Si–H stretches of silylamine with 2 quanta

In silylamine (SMILES N[SiH3]), take 3 Si–H bonds that share their Si atom, namely those of the SiH₃ group, and no other motion. With Δrᵢ a bond's extension and Morse parameters a = (1.47, 1.47, 1.49) Å⁻¹, let xᵢ = aᵢΔrᵢ ∈ ℝ, pᵢ = −i∂/∂xᵢ and yᵢ = 1 − exp(−xᵢ). Masses, angles and B3LYP/def2-SVP force constants, rounded, give in cm⁻¹

H = 37.4(p₁² + p₂²) + 38.5p₃² − 0.9p₁p₂ − 0.77(p₁p₃ + p₂p₃) + 33200(y₁² + y₂²) + 30500y₃² + 670y₁y₂ + 1010(y₁y₃ + y₂y₃).

With eigenvalues E₀ ≤ E₁ ≤ … counted by multiplicity, enclose the cluster E₄ to E₉, in which the bonds share 2 quanta. All claims are about this model, not about experiment.

Bounds, including derived ones and the highest Ritz value, are rounded outwards (lower ones down, upper ones up), and the fraction paid for each cross term is rounded up. Percentages come from the printed numbers.

Uncoupled, the Morse levels are 2228.614(v + ½) − 37.4(v + ½)² for bonds 1, 2 and 2167.256(v + ½) − 38.5(v + ½)² for bond 3. In products of those states the cluster's diagonal energies are 7519.5 for |200⟩, |020⟩; 7595.0 for |110⟩; 7532.2 for |101⟩, |011⟩; 7390.6 for |002⟩. Moving one quantum gives elements such as ⟨200|H|110⟩ = −2.8, ⟨200|H|101⟩ = 8.2, ⟨110|H|101⟩ = 6.0 and ⟨101|H|011⟩ = −2.1; for harmonic bonds 1 and 2 with a single quantum it would be −0.45·29.79 + 335/29.79 = −2.2, where 29.79 is √(33200/37.4). The eigenvalues of this block are the usual local-mode estimate, and are not bounds.

To count levels, pay for each cross term out of its two squares (2|ab| ≤ a² + b²). That leaves (0.976, 0.976, 0.978) of the pᵢ² terms and (0.973, 0.973, 0.968) of the yᵢ² terms, so H is at least a sum of Morse oscillators with levels 2171.782(v + ½) − 36.5024(v + ½)² for bonds 1, 2 and 2108.713(v + ½) − 37.653(v + ½)² for bond 3. It gives E₄ ≥ 7189.9, which is 198 too low. But it has just 10 states with at most 2 quanta, and the lowest of the others, |003⟩, proves E₁₀ ≥ 9072.7.

That is 1476 above the highest Ritz value in those 10 products, 7596.49, so Temple's inequality, with that Ritz vector's variance, gives E₉ ≥ 7592.44. For the other levels it would divide by spacings inside the cluster. Lehmann's method needs only the outer gap: if (H − λ)(H − 9072.7) is negative on a j-dimensional space, then E_(10−j) > λ. The table gives the distance between Lehmann's and Ritz's bounds before rounding (but with their floating-point margins), for three levels and for the widest in the cluster, which is also given relative to the cluster's spread of 207.

quanta in the basis | functions | E₀ | E₄ | E₉ | widest | widest/spread | time
≤ 2 | 10 | 0.027 | 3.1 | 4.0 | 4.8 | 2.3% | 50 ms
≤ 4 | 35 | 0.00014 | 0.30 | 0.37 | 0.54 | 0.26% | 60 ms
≤ 6 | 84 | 1.6×10⁻⁶ | 0.0035 | 0.0031 | 0.0036 | 0.0017% | 100 ms
≤ 8 | 165 | 1.4×10⁻⁷ | 7.5×10⁻⁵ | 4.8×10⁻⁵ | 7.5×10⁻⁵ | 3.6×10⁻⁵% | 400 ms

The best enclosures are 3284.19020 ≤ E₀ ≤ 3284.19021 and the following. The last column is the Ritz state's weight on products with all quanta in one bond, uncertified.

level | enclosure | block's eigenvalue | which is | weight
E₄ | [7388.38711, 7388.38719] | 7389.67 | too high | 0.99
E₅ | [7513.34845, 7513.34852] | 7514.49 | too high | 0.76
E₆ | [7514.85055, 7514.85062] | 7515.89 | too high | 0.84
E₇ | [7533.26641, 7533.26648] | 7534.81 | too high | 0.24
E₈ | [7536.64249, 7536.64255] | 7537.90 | too high | 0.16
E₉ | [7595.01401, 7595.01407] | 7596.25 | too high | 0.002

The same calculation encloses the lower clusters. The lowest 3 levels of a cluster span [66.708, 66.709] with 1 quantum and [126.46, 126.47] with 2. So for these Si–H bonds the span provably grows from 1 to 2 quanta.

Gaps and ratios use the printed bounds unless stated. Intermediate decimals and uncertified values are each rounded from full precision.